The order of the low levels of two electrons on five charges 5/4 (centred square, R = 1.5 bohr)

Two electrons move in the continuum around fixed point charges: X(2), X(3), X(4) and X(5) go round a square, at a distance R from X(1) at its centre, where R = 1.5. In atomic units Ĥ = h₁ + h₂ + 1/r₁₂, with h = −∇²/2 − (5/4)/r_X(1) − (5/4)/r_X(2) − (5/4)/r_X(3) − (5/4)/r_X(4) − (5/4)/r_X(5). Energies omit the Coulomb energy among the centres, 4·(25/16)/1.5 + 4·(25/16)/2.121 + 2·(25/16)/3 ≈ 8.155. The point group is D4h, with X(1) at (0, 0, 0) and X(2) at (1.50, 0, 0) and the others placed by symmetry. Levels are numbered 1¹A₁g, 2¹A₁g, … in each sector. How much of their order can be proved?

Bounds are rounded outwards (lower ones down, upper ones up). Gaps come from the printed numbers.

The states of h below −0.92 are counted by the eigenvalues above 1 of its Birman–Schwinger kernel. Expanding that in 1425 Sturmians, with a bound on the rest, shows that eigenvalue number 29 is at most 0.97, so there are only 28: 5×a₁g + 5×eu + 2×b₁g + 3×a₂u + 2×b₂g + 2×eg + b₂u + b₁u. Gaussian orbitals |i⟩ approximate those, and 2×eu + 2×a₁g + b₂g + eg more allow for correlation. Bounds on their residuals prove h ≥ Σ eᵢ|i⟩⟨i| − 0.92(1 − P), where P projects on all 37. These are the main ones used below, with their radius about the centre of charge, their mean inverse distance from each kind of centre (which shows where they sit) and their e:

orbital | √⟨r²⟩ | ⟨1/r_X(1)⟩ | ⟨1/r_X(2)⟩ | e
1a₁g | 1.12 | 1.39 | 0.69 | −4.082
1eu | 1.64 | 0.73 | 0.72 | −3.101
1b₁g | 1.88 | 0.60 | 0.75 | −2.526
2a₁g | 1.93 | 1.01 | 0.61 | −2.407
1a₂u | 1.8 | 0.71 | 0.52 | −2.400
1b₂g | 2.3 | 0.52 | 0.50 | −1.900
1eg | 2.4 | 0.49 | 0.45 | −1.721
3a₁g | 2.5 | 0.49 | 0.43 | −1.712
2eu | 3.1 | 0.44 | 0.40 | −1.550

Without repulsion a configuration has its bare energy, the sum of its e. A state with an electron outside P is only known to lie above −4.082 − 0.92 = −5.002, a ceiling on every bound from these orbitals. Bazley's projection restores part of the repulsion: by Cauchy–Schwarz, 1/r₁₂ is at least the operator that is (Q r₁₂ Q)⁻¹ on a set Q of configurations and 0 elsewhere, so that replacement lowers every level. Here Q holds all 1369 products, and the true Ĥ in the same space gives upper bounds (34 s). Each gap is relative to the level's distance below the one-electron ion at −4.081.

level | leading configuration (uncertified) | its bare energy | lower | upper | gap
1¹A₁g | (1a₁g)² 95% | −4.082 − 4.082 = −8.164 | −7.379 | −7.340 | 1.2%
1³Eu | 1a₁g 1eu 98% | −4.082 − 3.101 = −7.183 | −6.664 | −6.655 | 0.35%
1¹Eu | 1a₁g 1eu 96% | −4.082 − 3.101 = −7.183 | −6.480 | −6.443 | 1.6%
1¹B₁g | 1a₁g 1b₁g 83% | −4.082 − 2.526 = −6.608 | −6.101 | −6.077 | 1.2%
1³B₁g | 1a₁g 1b₁g 99% | −4.082 − 2.526 = −6.608 | −6.099 | −6.074 | 1.3%
1³A₁g | 1a₁g 2a₁g 98% | −4.082 − 2.407 = −6.489 | −5.978 | −5.963 | 0.80%
1³A₂u | 1a₁g 1a₂u 98% | −4.082 − 2.400 = −6.482 | −5.968 | −5.946 | 1.2%
1¹A₂u | 1a₁g 1a₂u 94% | −4.082 − 2.400 = −6.482 | −5.880 | −5.830 | 2.9%
2¹A₁g | 1a₁g 2a₁g 78% | −4.082 − 2.407 = −6.489 | −5.850 | −5.794 | 3.3%
1¹B₂g | (1eu)² 83% | −3.101 − 3.101 = −6.202 | −5.727 | −5.719 | 0.49%
1³A₂g | (1eu)² 99% | −3.101 − 3.101 = −6.202 | −5.713 | −5.704 | 0.55%
3¹A₁g | (1eu)² 73% | −3.101 − 3.101 = −6.202 | −5.570 | −5.534 | 2.5%
2¹B₁g | (1eu)² 79% | −3.101 − 3.101 = −6.202 | −5.560 | −5.501 | 4.2%
1³B₂g | 1a₁g 1b₂g 97% | −4.082 − 1.900 = −5.982 | −5.527 | −5.515 | 0.84%
2¹B₂g | 1a₁g 1b₂g 80% | −4.082 − 1.900 = −5.982 | −5.471 | −5.442 | 2.1%
2³A₁g | 1a₁g 3a₁g 96% | −4.082 − 1.712 = −5.794 | −5.380 | −5.363 | 1.3%
1¹Eg | 1a₁g 1eg 91% | −4.082 − 1.721 = −5.803 | −5.378 | −5.363 | 1.2%
1³Eg | 1a₁g 1eg 96% | −4.082 − 1.721 = −5.803 | −5.378 | −5.363 | 1.2%
4¹A₁g | 1a₁g 3a₁g 87% | −4.082 − 1.712 = −5.794 | −5.363 | −5.334 | 2.3%
2³Eu | 1a₁g 2eu 94% | −4.082 − 1.550 = −5.632 | −5.276 | −5.268 | 0.67%
2¹Eu | 1a₁g 2eu 83% | −4.082 − 1.550 = −5.632 | −5.264 | −5.250 | 1.2%
3³Eu | 1eu 1b₁g 92% | −3.101 − 2.526 = −5.627 | −5.227 | −5.214 | 1.1%

The same calculation puts every other level at −5.125 or above, so exactly 9·1 + 3·2 + 6·3 + 4·6 = 57 states lie lower, counting each level's spin and spatial degeneracy. The proved order is 1¹A₁g < 1³Eu < 1¹Eu < {1¹B₁g, 1³B₁g} < {1³A₁g, 1³A₂u} < {1¹A₂u, 2¹A₁g} < 1¹B₂g < 1³A₂g < {3¹A₁g, 2¹B₁g, 1³B₂g} < 2¹B₂g < {2³A₁g, 1¹Eg, 1³Eg, 4¹A₁g} < 2³Eu < 2¹Eu < 3³Eu, with chains of overlapping enclosures in braces. Within braces, 3¹A₁g lies below 1³B₂g.

Separate Temple–Lehmann bounds with correlated Gaussians, listed only where they beat Bazley's and at least halve the gap, narrow 1¹A₁g to [−7.3454361, −7.3454182], 1³Eu to [−6.6559895, −6.6558976], 1¹Eu to [−6.449277, −6.449092], 2¹A₁g to [−5.8072, −5.8035] and 3¹A₁g to [−5.5462, −5.5404]. That sharpens the order to 1¹A₁g < 1³Eu < 1¹Eu < {1¹B₁g, 1³B₁g} < {1³A₁g, 1³A₂u} < 1¹A₂u < 2¹A₁g < 1¹B₂g < 1³A₂g < {2¹B₁g, 3¹A₁g, 1³B₂g} < 2¹B₂g < {2³A₁g, 1¹Eg, 1³Eg, 4¹A₁g} < 2³Eu < 2¹Eu < 3³Eu. Within braces, 3¹A₁g lies below 1³B₂g.

Where one configuration makes up at least half of both a triplet and a singlet of the same symmetry, the best of these enclosures test Hund's rule. The means are those of the pure configuration in each spin:

configuration | levels | ⟨r₁₂⟩ | ⟨1/r₁₂⟩ | singlet − triplet | lower level
1a₁g 1eu | 1³Eu, 1¹Eu | 2.10, 1.59 | 0.545, 0.808 | [0.2066206, 0.2068975] | triplet
1a₁g 1b₁g | 1³B₁g, 1¹B₁g | 2.08, 2.01 | 0.546, 0.648 | [−0.027, 0.022] | undecided
1a₁g 2a₁g | 1³A₁g, 2¹A₁g | 2.10, 1.96 | 0.545, 0.794 | [0.1558, 0.1745] | triplet
1a₁g 1a₂u | 1³A₂u, 1¹A₂u | 2.08, 1.80 | 0.556, 0.713 | [0.066, 0.138] | triplet
1a₁g 1b₂g | 1³B₂g, 2¹B₂g | 2.37, 2.33 | 0.488, 0.537 | [0.044, 0.085] | triplet
1a₁g 3a₁g | 2³A₁g, 4¹A₁g | 2.57, 2.55 | 0.449, 0.479 | [0.000, 0.046] | undecided
1a₁g 1eg | 1³Eg, 1¹Eg | 2.49, 2.47 | 0.464, 0.495 | [−0.015, 0.015] | undecided
1a₁g 2eu | 2³Eu, 2¹Eu | 3.10, 3.07 | 0.387, 0.439 | [0.004, 0.026] | triplet